Ground-state phase diagram of the Ising model on the fcc lattice of corners and face centres

The infinite fcc lattice of corners and face centres consists of the integer points (x, y, z) with no odd coordinate (type A) or two (type B), with metric R² = x² + y² + z². Each site has a spin σ = ±1, and H = Σ J σᵢσⱼ, counting each pair once, with couplings labelled by symmetry class.

class | R² | example | pairs per site
1 | 2 | (0,0,0) to (1,1,0), A–B | 3
1′ | 2 | (1,1,0) to (1,0,1), B–B | 3
2′ | 4 | (0,0,0) to (2,0,0), A–A | 3/4

Bound the ground-state energy per site, E₀, for all real J₁, J₁′ and J₂′.

With spatial averages C = ⟨σᵢσⱼ⟩, the energy per site is E = 3J₁C₁ + 3J₁′C₁′ + (3/4)J₂′C₂′. An inequality that holds in every state of a small cluster can be averaged over all the cluster's symmetry images. That makes it a linear constraint on these moments in any configuration, periodic or not. Below, a, b, c, … are the values on a cluster's sites, in order, and brackets give the classes of their pairs.

On the right triangle a (0,0,0), b (2,0,0), c (1,1,0) [ac, bc in class 1; ab in 2′], ⟨(a+b−c)²⟩ = 3 − 4C₁ + 2C₂′ ≥ 1, as the sum is odd, so L₁ = 1 − 2C₁ + C₂′ ≥ 0.
On the equilateral triangle a (0,0,0), b (1,1,0), c (1,0,1) [ab, ac in 1; bc in 1′], (b+c−a)² ≥ 1 gives L₂ = 1 − 2C₁ + C₁′ ≥ 0.
On (1,1,0), (1,0,1), (0,1,1) [all pairs in class 1′], (a+b+c)² ≥ 1 gives L₃ = 1 + 3C₁′ ≥ 0.
On the sites of L₁, (a+b+c)² ≥ 1 gives L₄ = 1 + 2C₁ + C₂′ ≥ 0.
On the sites of L₂, (a+b+c)² ≥ 1 gives L₅ = 1 + 2C₁ + C₁′ ≥ 0.
On a (0,0,0), b (2,0,0), c (1,1,0), d (1,0,1), e (0,1,1) [ac, ad, ae, bc, bd in 1; cd, ce, de in 1′; ab in 2′; be in a further class 3, with R² = 6], ⟨(c+d+e−a−b)²⟩ = 5 − 10C₁ + 6C₁′ + 2C₂′ − 2C₃ ≥ 1, so 2 − 5C₁ + 3C₁′ + C₂′ − C₃ ≥ 0. On a (0,0,0), b (1,1,0), c (2,1,1), d (1,2,1), e (0,0,2) [ab in 1; bc, bd, cd in 1′; ae in 2′; ac, ad, be, ce, de in 3], ⟨(a+b+c+d+e)²⟩ = 5 + 2C₁ + 6C₁′ + 2C₂′ + 10C₃ ≥ 1, so 2 + C₁ + 3C₁′ + C₂′ + 5C₃ ≥ 0. Adding these two with weights 5 and 1 cancels C₃ and leaves 12 − 24C₁ + 18C₁′ + 6C₂′ ≥ 0, or L₆ = 2 − 4C₁ + 3C₁′ + C₂′ ≥ 0.
On a (0,0,0), b (2,0,0), c (1,1,0), d (1,0,1), e (0,1,1) [ac, ad, ae, bc, bd in 1; cd, ce, de in 1′; ab in 2′; be in 3], ⟨(a+b+c+d+e)²⟩ = 5 + 10C₁ + 6C₁′ + 2C₂′ + 2C₃ ≥ 1, so 2 + 5C₁ + 3C₁′ + C₂′ + C₃ ≥ 0. On a (0,0,0), b (1,1,0), c (2,1,1), d (1,2,1), e (0,0,2) [ab in 1; bc, bd, cd in 1′; ae in 2′; ac, ad, be, ce, de in 3], ⟨(b+c+d−a−e)²⟩ = 5 − 2C₁ + 6C₁′ + 2C₂′ − 10C₃ ≥ 1, so 2 − C₁ + 3C₁′ + C₂′ − 5C₃ ≥ 0. Adding these two with weights 5 and 1 cancels C₃ and leaves 12 + 24C₁ + 18C₁′ + 6C₂′ ≥ 0, or L₇ = 2 + 4C₁ + 3C₁′ + C₂′ ≥ 0.

These, with the obvious 1 − C₁′ ≥ 0 and 1 − C₂′ ≥ 0, enclose a polytope with 10 vertices. As E is linear, its least value at a vertex bounds E₀ from below.

vertex | k with Lₖ = 0 | C₁ | C₁′ | C₂′ | E
I | 1, 2 | 1 | 1 | 1 | (12J₁ + 12J₁′ + 3J₂′)/4
II | 2, 3 | 1/3 | −1/3 | 1 | (4J₁ − 4J₁′ + 3J₂′)/4
III | 3, 5 | −1/3 | −1/3 | 1 | (3J₂′ − 4J₁ − 4J₁′)/4
IV | 4, 5 | −1 | 1 | 1 | (12J₁′ + 3J₂′ − 12J₁)/4
V | 2, 3, 6 | 1/3 | −1/3 | 1/3 | (4J₁ − 4J₁′ + J₂′)/4
VI | 1, 4 | 0 | 1 | −1 | (12J₁′ − 3J₂′)/4
VII | 1, 3, 4, 6, 7 | 0 | −1/3 | −1 | (−4J₁′ − 3J₂′)/4
VIII | 3, 5, 7 | −1/3 | −1/3 | 1/3 | (J₂′ − 4J₁ − 4J₁′)/4
IX | 1, 2, 6 | 1/2 | 0 | 0 | 3J₁/2
X | 4, 5, 7 | −1/2 | 0 | 0 | −3J₁/2

Periodic structures realize these:
I: σ = +1 everywhere.
II: σ = −1 only at (1,0,1), with periods (2,0,0), (0,2,0), (0,0,2) (4-site cell).
III: σ = −1 only where y ≡ 0 mod 2 (4-site cell).
IV: σ = +1 on type A and σ = −1 on type B.
V: σ = −1 only at (0,0,0), (1,1,0), (0,1,1), (1,0,3), with periods (2,0,0), (0,2,0), (0,0,4) (8-site cell).
VI: σ = −1 only at (0,0,0), with periods (2,2,0), (2,0,2), (0,2,2) (8-site cell).
VII: σ = −1 only at (0,0,0), (0,1,1), (0,1,3), with periods (2,2,0), (2,0,2), (0,2,2) (8-site cell).
VIII: σ = −1 only where 2x + z ≡ 0, 1 mod 4 (8-site cell).
IX: σ = −1 only at (0,0,0), (2,0,0), (1,1,0), (3,1,0), (0,2,0), (1,3,0), (3,3,0), (1,0,1), (3,0,1), (0,1,1), (0,3,1), (0,0,2), (1,0,3), (3,0,3), (0,1,3), (0,3,3), with periods (4,0,0), (0,4,0), (0,0,4) (32-site cell).
X: σ = −1 only at (0,0,0), (2,0,0), (2,2,0), (0,1,1), (1,2,1), (3,2,1), (0,3,1), (2,0,2), (1,1,2), (3,1,2), (1,3,2), (3,3,2), (0,1,3), (1,2,3), (3,2,3), (0,3,3), with periods (4,0,0), (0,4,0), (0,0,4) (32-site cell).

As all 10 are realized, the bound is always exact. A realized vertex is a ground state wherever no adjacent vertex (in brackets) is lower, for example:
IV: J₁ ≥ 0 (I), J₁ ≥ 2J₁′ (III), 2J₁ ≥ J₂′ (VI), 2J₁ ≥ 4J₁′ + J₂′ (X).
V: J₂′ ≥ 0 (II), J₁ + J₂′ ≤ 0 (VII), 2J₁ + 4J₁′ ≥ J₂′ (IX).
VI: 2J₁ + J₂′ ≥ 0 (I), J₂′ ≥ 2J₁ (IV), J₁′ ≤ 0 (VII).
VII: J₁ + J₂′ ≥ 0 (V), J₁′ ≥ 0 (VI), J₂′ ≥ J₁ (VIII), 6J₁ + 4J₁′ + 3J₂′ ≥ 0 (IX), 4J₁′ + 3J₂′ ≥ 6J₁ (X).
VIII: J₂′ ≥ 0 (III), J₁ ≥ J₂′ (VII), 4J₁′ ≥ 2J₁ + J₂′ (X).
IX: 2J₁ + 4J₁′ + J₂′ ≥ 0 (I), J₂′ ≥ 2J₁ + 4J₁′ (V), 6J₁ + 4J₁′ + 3J₂′ ≤ 0 (VII).
X: 4J₁′ + J₂′ ≥ 2J₁ (IV), 6J₁ ≥ 4J₁′ + 3J₂′ (VII), 2J₁ + J₂′ ≥ 4J₁′ (VIII).

The last table starts from the box in which each moment has its own range, and admits the Lₖ by cluster size. It counts the region's vertices and those that a structure realizes. The searches whose results were kept took 0.7 s.

inequalities | vertices | realized | relative volume
none | 8 | 2 | 3.56
up to 3 sites | 8 | 6 | 1.01
up to 5 sites | 10 | 10 | 1.00